Stretching zero-point energy of ArHXe⁺

Consider the 2 bonds of ArHXe⁺, leaving out all other motion: 1 is Ar–H (1.842 Å, a = 1.71 Å⁻¹); 2 is Xe–H (1.696 Å, a = 1.65 Å⁻¹). With Δrᵢ a bond's extension and aᵢ its Morse parameter, let xᵢ = aᵢΔrᵢ ∈ ℝ, pᵢ = −i∂/∂xᵢ and yᵢ = 1 − exp(−xᵢ). Wilson's kinetic matrix and B3LYP/def2-TZVPP force constants, rounded and without couplings under 0.4%, give symmetric matrices g and f. In cm⁻¹, H = p·gp + y·fy, with

p·gp = 50.14p₁² + 45.89p₂² − 94.39p₁p₂,
y·fy = 3240y₁² + 18790y₂² + 8786y₁y₂.

Bound its lowest eigenvalue E. All claims are about this model, not about experiment.

Bounds, including any figure marked "at least" or "at most", are rounded outwards (lower ones down, upper ones up); within lower bounds, ε and d·η/2 are rounded up, and the bonds' energies down, while the full N is shrunk slightly. The percentages below come from the printed numbers.

Uncoupled, each bond would be a Morse oscillator with energy √(gᵢᵢfᵢᵢ) − gᵢᵢ/4, in all 390.520 + 917.114 = 1307.634. Since |2gᵢⱼpᵢpⱼ| ≤ ε(gᵢᵢpᵢ² + gⱼⱼpⱼ²) for ε = |gᵢⱼ|/√(gᵢᵢgⱼⱼ), and likewise for f, paying for the cross terms leaves the shares (0.016, 0.016) of the gᵢᵢ and (0.436, 0.436) of the fᵢᵢ. So E ≥ 33.46 + 77.37 = 110.83, and with one quantum in bond 1 the next level is at least 176.55.

Completing a square with any vector field F(x) gives p·gp ≥ div F − F·g⁻¹F. Take F = N(y − η) for a matrix N with diagonal d, so that div F = Σdᵢ(1 − yᵢ), and put η = f⁻¹d/2. What remains is a quadratic form, and

E ≥ tr N − d·η/2 whenever f − Nᵀg⁻¹N ⪰ 0.

For N = diag(56, 159.6) that matrix has the pivots 1280, 24.8, and E ≥ 215.6 − 0.38. The choice N = √(gf) makes the matrix vanish. Its trace is half the sum of the harmonic frequencies 142.2, 1555.7, which before their rounding is at least 848.92. It has d = (12.29, 836.64) and η = (−0.0414, 0.0319), whose unrounded values give d·η/2 ≤ 13.11. A rounded version that passes the test exactly is N = [12.29, −785.12; 57.34, 836.62], which gives 835.8.

From above, take the product of exp(−bᵢ(1 − mᵢ)xᵢ + bᵢyᵢ), with b = (8.039, 20.24) and means ⟨y⟩ = m = (0.042, 0.0149). Its energy is 650.56 (kinetic) + 650.32 (variances) + 15.39 (m·fm). Ritz's method multiplies it by polynomials in y. Each distance below is to the best opposite bound, 835.81 or 844.8, relative to the anharmonic correction 13.11.

method | bound | distance | time
N diagonal | ≥ 215.22 | 4800% | 20 ms
N full (4 entries) | ≥ 835.81 | 69% | 2 ms
degree 0 (1 function) | ≤ 1316.3 | 3670% | 10 ms
degree 2 (6 functions) | ≤ 1023.7 | 1430% | 9 ms
degree 4 (15 functions) | ≤ 944.8 | 831% | 10 ms
degree 6 (28 functions) | ≤ 909.4 | 561% | 10 ms
degree 8 (45 functions) | ≤ 883.9 | 367% | 20 ms
degree 12 (91 functions) | ≤ 859.8 | 183% | 20 ms
degree 16 (153 functions) | ≤ 851.5 | 120% | 20 ms
degree 24 (325 functions) | ≤ 846.2 | 79% | 30 ms
degree 40 (861 functions) | ≤ 844.8 | 69% | 60 ms

Temple's inequality cannot start, since 176.55 is 668 below the trial energy. So 835.81 ≤ E ≤ 844.8 for ArHXe⁺, and the uncoupled value is too high by at least 460.

Relative to the diagonal, bonds 1 and 2 are coupled by −0.984 in g and 0.563 in f, and their y's have correlation −0.846 in the Ritz state. Ignoring it costs at most 630 from below (N diagonal) and at most 490 from above (a product).

Gaps and ratios use the printed bounds unless stated. Intermediate decimals and uncertified values are each rounded from full precision. The final lower bound is that of the full N, kept to eight decimals. The rounded N that is printed proves less.